One electron on the bare nuclei of C₃H₆OS (SMILES OC/C=C\S)

The 11 nuclei of C₃H₆OS are fixed by this idealized Z-matrix, in bohr and degrees:
O1
C2 O1 2.7
C3 C2 2.8 O1 108
C4 C3 2.55 C2 129 O1 120
S5 C4 3.25 C3 125 C2 0
H6 O1 1.85 C2 106 C3 −65
H7 C2 2.05 O1 108 H6 175
H8 C2 2.05 O1 109 H6 60
H9 C3 2.05 C2 114 O1 −60
H10 C4 2.05 C3 119 C2 180
H11 S5 2.55 C4 99 C3 180
One nonrelativistic electron in ℝ³ has H = −½Δ − Σ Zᵢ/rᵢ in atomic units. We enclose the deepest levels of this ion, C₃H₆OS⁴⁷⁺.

Bounds are rounded outwards (lower ones down, upper ones up). Percentages come from the printed numbers.

Near a nucleus Z, the other 10 attract by Φ + U₁ + U₂ + …, where the multipole Uₗ has the angular mean square (Mₗrˡ)²/(2l+1), so M₁ is the field. Its 1s level should be near e = −Z²/2 − Φ. Distances are shown rounded, but all sums use them unrounded.
S5: Φ = 8/8.04 + 6/6.20 + 6/5.15 + 6/3.25 + 1/7.50 + 1/7.62 + 1/5.43 + 1/6.98 + 1/4.54 + 1/2.55 ≈ 6.178, so e ≈ −134.178. The fields, 0.57 from C4, 0.23 from C3, 0.16 from C2, 0.15 from H11 and 6 more, combine to M₁ = 1.04; M₂ = 0.225 and M₃ = 0.068.

Cutting space into disjoint balls and their exterior, with Neumann conditions, lowers every level. For a nucleus alone in a ball of radius d, the slopes of hydrogen's regular s and p solutions at Zd give floors, in units of Z²: S (d = 1) has its first two levels above −0.501×256 and −0.126×256; O (d = 0.7) has no level under −0.503×64; C (d = 0.7) has no level under −0.522×36; H (d = 0.5) has no level under −3.056. In O1's ball the others attract by at most Σ Z/(distance − 0.7) ≈ 6/2 + 6/3.75 + 6/5.86 + 16/7.34 + 1/1.15 + 1/3.16 + 1/3.19 + 1/4.33 + 1/7.43 + 1/9.55, which rounds up to 9.8. The exterior's potential is harmonic, so it is lowest on some ball's surface. For each ball, here are that attraction, the floors under its first two levels, and the floor under the potential on its surface.
ball | others | first | second | surface
O1 | 9.8 | −42.0 | – | −21.3
C2 | 13.7 | −32.5 | – | −22.3
C3 | 13.9 | −32.7 | – | −22.5
C4 | 14.3 | −33.1 | – | −22.9
S5 | 8.1 | −136.4 | −40.4 | −24.1
H6 (the worst H) | 13.5 | −16.6 | – | −15.5
So at most one level lies under ρ = −42, set by O1's first level, and the ground energy is at least −136.4, against −1152 for the united atom. The balls tried give no ρ a full hartree above the 1s levels of C and O, so those aren't enclosed.

With that count, Temple's lower bound lies about σ²/(−42 − e) under the energy of a trial function with variance σ². A plain 1s has σ² ≈ M₁²/Z² + 9M₂²/2Z⁴ + 45M₃²/Z⁶. The factor 1 + Σ Uₗ(1/(lZ²) + r/((l+1)Z)), over l ≤ L, cancels those multipoles and gains about 9M₁²/4Z⁴ + 15M₂²/2Z⁶ + 525M₃²/8Z⁸.
S5: σ² ≈ 1.04²/256 + 0.225²/14564 + 0.068²/372827 ≈ 0.0042, and with every remainder bounded it is at most 0.0043, costing 0.0043/92.2 = 4.7×10⁻⁵. Polarizing gains 3.7×10⁻⁵ + 2.3×10⁻⁸ + 7.1×10⁻¹¹, and leaves σ² ≤ 3.8×10⁻⁶, 2.4×10⁻⁸, 1.1×10⁻⁸ for L = 1, 2, 3.

Temple's and Ritz's bounds take 90 ms of interval arithmetic. The table has the level's enclosure without polarization, its widths before rounding as L grows, and the best enclosure.
level | near | L=0 | widths at L=1, 2, 3 | best | width/Φ
1 | S5 | [−134.177980, −134.177933] | 4×10⁻⁸, 2×10⁻¹⁰, 1×10⁻¹⁰ | [−134.177970460, −134.177970459] | 2×10⁻⁸%

To more digits S5's e is in [−134.1779332, −134.1779331], so level 1 lies between 3.72×10⁻⁵ and 3.74×10⁻⁵ below it. The balls' −136.4 was 1.7% too low.